Moment hierarchy for the transverse-field Ising ferromagnet on a 1/6-depleted simple cubic lattice, J = (−1, −1, −0.5), h = 2

Spins 1/2 with Pauli matrices X, Y, Z sit on an infinite simple cubic lattice with 1/6 of its sites removed. Its 3D cell has five sites (A1, A2, B1, B2, C), and B2(1,0,0) is B2 shifted by (1,0,0) cells. Each cell's twelve bonds form three symmetry classes:
class 1, J₁ = −1: A1–B2, A1–B2(1,0,0), A2–B1, A2–B1(−1,0,0) (making chains)
class 2, J₂ = −1: A1–C, A1–C(−1,0,0), A2–C(0,0,−1), A2–C(−1,0,−1) (making one-dimensional strands)
class 3, J₃ = −0.5: A1–B1, A1–B1(0,−1,0), A2–B2, A2–B2(0,1,0) (making chains)
H = Σ J ZᵢZⱼ − h Σ Xᵢ counts each bond once, with h = 2. Bound the ground-state energy per site, e.

Bounds and proved ranges are rounded outwards (lower ends down, upper ends up). Gaps and percentages come from the printed numbers.

Let z₁, z₂, z₃ be the means of ⟨ZZ⟩ over each class and x(A), x(B), x(C) those of ⟨X⟩ over each letter's sites. Then e = −0.8 z₁ − 0.8 z₂ − 0.4 z₃ − 0.8 x(A) − 0.8 x(B) − 0.4 x(C). Squares give a first bound. Products are symmetrized, so that anticommuting strings cancel, and a string outside H is bounded by ±1.
Call A1 site 0 and B2, B2(1,0,0), C, C(−1,0,0), B1, B1(0,−1,0) sites 1 to 6, with T₁ = Z₀Z₁+Z₀Z₂, T₂ = Z₀Z₃+Z₀Z₄, T₃ = Z₀Z₅+Z₀Z₆ and T₄ = X₀. For V = −1.41 + 0.14 T₁ + 0.25 T₂ + 0.1 T₃ + T₄,
  0 ≤ V² = 1.9881 − 0.3948 T₁ − 0.705 T₂ − 0.282 T₃ − 2.82 T₄ + 0.0196 T₁² + 0.07 T₁T₂ + 0.028 T₁T₃ + 0.28 T₁T₄ + 0.0625 T₂² + 0.05 T₂T₃ + 0.5 T₂T₄ + 0.01 T₃² + 0.2 T₃T₄ + T₄².
On average T₁ = 2z₁, T₂ = 2z₂, T₃ = 2z₃, T₄ = x(A), T₁² ≤ 4, T₁T₂ ≤ 4, T₁T₃ ≤ 4, T₁T₄ = 0, T₂² ≤ 4, T₂T₃ ≤ 4, T₂T₄ = 0, T₃² ≤ 4, T₃T₄ = 0 and T₄² = 1, so −0.7896 z₁ − 1.41 z₂ − 0.564 z₃ − 2.82 x(A) ≥ −3.9485.
Call B1 site 0 and A2, A2(1,0,0), A1, A1(0,1,0) sites 1 to 4, with T₁ = Z₀Z₁+Z₀Z₂, T₂ = Z₀Z₃+Z₀Z₄ and T₃ = X₀. For V = −1.41 + 0.36 T₁ + 0.14 T₂ + T₃,
  0 ≤ V² = 1.9881 − 1.0152 T₁ − 0.3948 T₂ − 2.82 T₃ + 0.1296 T₁² + 0.1008 T₁T₂ + 0.72 T₁T₃ + 0.0196 T₂² + 0.28 T₂T₃ + T₃².
On average T₁ = 2z₁, T₂ = 2z₃, T₃ = x(B), T₁² ≤ 4, T₁T₂ ≤ 4, T₁T₃ = 0, T₂² ≤ 4, T₂T₃ = 0 and T₃² = 1, so −2.0304 z₁ − 0.7896 z₃ − 2.82 x(B) ≥ −3.9881.
Call C site 0 and A1, A1(1,0,0), A2(0,0,1), A2(1,0,1) sites 1 to 4, with T₁ = Z₀Z₁+Z₀Z₂+Z₀Z₃+Z₀Z₄ and T₂ = X₀. For V = −1.41 + 0.25 T₁ + T₂,
  0 ≤ V² = 1.9881 − 0.705 T₁ − 2.82 T₂ + 0.0625 T₁² + 0.5 T₁T₂ + T₂².
On average T₁ = 4z₂, T₂ = x(C), T₁² ≤ 16, T₁T₂ = 0 and T₂² = 1, so −2.82 z₂ − 2.82 x(C) ≥ −3.9881.
Multiplying by 0.2837, 0.2837 and 0.1418 and adding gives e ≥ −2.81713 + R, with the remainder R = 0.00004 z₁ − 0.00011 z₂ − 0.01599 z₃ + 0.00004 x(A) + 0.00004 x(B) − 0.00013 x(C) (rounded away from zero). Since z₁ ≥ −1, z₂ ≤ 1, z₃ ≤ 1, x(A) ≥ −1, x(B) ≥ −1 and x(C) ≤ 1, R ≥ −0.01635. So e ≥ −2.8335.

Any state bounds e from above. These repeat a unit along the given cell vectors, perhaps with commuting or disjoint gates on top, so that interval arithmetic can evaluate them on the infinite lattice.
optimized unit | repeated by | e ≤
five unentangled spins | (1,0,0) (0,1,0) (0,0,1) | −2.5163
five spins with 12 commuting gates exp(−iθSᶻSᶻ), one a bond, in local axes | (1,0,0) (0,1,0) (0,0,1) | −2.5244
one 15-site cluster | (2,0,1) (1,−1,−1) (0,1,0) | −2.5223
one 15-site cluster joined by three 4-site gates | (2,0,−1) (1,−1,0) (0,1,1) | −2.5240

The matrix ⟨P†Q⟩ over any list of operators is positive semidefinite in every state. A ground state averaged over symmetries keeps its energy, so entries can be equated under translations and 8 point operations, and many vanish or coincide by spin symmetries and time reversal. Optimizing over the remaining entries, or moments, is a semidefinite program, whose dual certificate is verified in interval arithmetic. Lists are centred on A1, B1 and C, with 1 included, and reach is the sum of an operator's sites' distances from the centre, in bonds. For example, with A1, B2, C, B1 as sites 0 to 3, the matrix's real part includes
P \ Q | Z₀ | Z₁ | Z₂ | Z₃ | iY₀
Z₀ | 1 | z₁ | z₂ | z₃ | x(A)
Z₁ | z₁ | 1 | ⟨Z₁Z₂⟩ | ⟨Z₁Z₃⟩ | 0
Z₂ | z₂ | ⟨Z₁Z₂⟩ | 1 | ⟨Z₂Z₃⟩ | 0
Z₃ | z₃ | ⟨Z₁Z₃⟩ | ⟨Z₂Z₃⟩ | 1 | 0
iY₀ | x(A) | 0 | 0 | 0 | 1

rung | operators added (how many at each centre) | moments | e ≥ | relative gap to −2.5244 | seconds
1 | X, Y, Z to reach 1 (21+15+15); H's own bond strings to reach 1 (6+4+4) | 66 | −2.6083 | 3.3% | <0.1
2 | X, Y, Z to reach 2 (54+60+63); H's own bond strings to reach 5 (72+64+68) | 776 | −2.5616 | 1.5% | 0.5
3 | other Pauli strings on bonds to reach 1 (48+32+32) | 1363 | −2.5389 | 0.57% | 2
4 | X, Y, Z to reach 4 (276+312+303) | 3497 | −2.5319 | 0.30% | 17

Starting from rung 3's −2.5389, each group of operators is either dropped or extended by one shell, and the extensions' gains were used to choose rung 4:
operators | e ≥ if dropped | next reach (how many) | moments | e ≥ if extended
X, Y, Z | −2.5676 | 3 (156+126+135) | 2193 | −2.5335
H's own bond strings | −2.5394 | 7 (160+156+168) | 2424 | −2.5388
other Pauli strings on bonds | −2.5616 | not run | – | –
Dropping X, Y, Z costs most, 0.0287 or 198% of that rung's gap. Of the extensions that were run, that of X, Y, Z gains most, 0.0054 or 37% of that rung's gap.

Rung 4 raises the −2.8335 worked out above to −2.5319, with a separate certificate that isn't printed. So −2.5319 ≤ e ≤ −2.5244, which is 0.0081 to 0.0156 below the unentangled state's −2.5163. Quantum Monte Carlo on 960 sites at temperature 1/10 gives an uncertified −2.5249 ± 0.0007. Minimizing and maximizing a mean under rung 3 and e ≤ −2.5244 bounds it too.
symmetry-averaged mean | rung 4, uncertified | best trial state | proved range
z₁ | 0.710 | 0.716 | 0.593 to 0.799
z₂ | 0.767 | 0.775 | 0.641 to 0.856
z₃ | 0.698 | 0.708 | not run
x(A) | 0.468 | 0.453 | not run
x(B) | 0.615 | 0.608 | not run
x(C) | 0.512 | 0.500 | 0.353 to 0.672
ZZ on A1–A2 (2 steps) | 0.774 | not run | 0.625 to 0.874
ZZ on A1–A1(1,0,0) (2 steps) | 0.779 | not run | 0.628 to 0.878
ZZ on A1–B1(1,0,0) (3 steps) | 0.688 | not run | 0.545 to 0.796
ZZ on A1–B2(0,0,1) (3 steps) | 0.686 | not run | not run
ZZ on A1–A1(0,0,1) (4 steps) | 0.767 | not run | not run

At other values of h, rung 3 and a state with commuting gates, its repeating unit and angles chosen afresh for each row, give these bounds, beside some of the rung's uncertified means:
h | e ≥ | e ≤ | relative gap | x(A) | x(B) | x(C) | ZZ on A1–A2
0.5 | −2.0330 | −2.0328 | 0.0098% | 0.10 | 0.17 | 0.13 | 0.99
1 | −2.1327 | −2.1314 | 0.061% | 0.21 | 0.33 | 0.26 | 0.96
1.5 | −2.3013 | −2.2952 | 0.27% | 0.34 | 0.48 | 0.39 | 0.89
2.5 | −2.8467 | −2.8200 | 0.95% | 0.64 | 0.75 | 0.66 | 0.59
3 | −3.2237 | −3.1847 | 1.2% | 0.79 | 0.86 | 0.80 | 0.37
4 | −4.1281 | −4.1095 | 0.45% | 0.94 | 0.97 | 0.95 | 0.09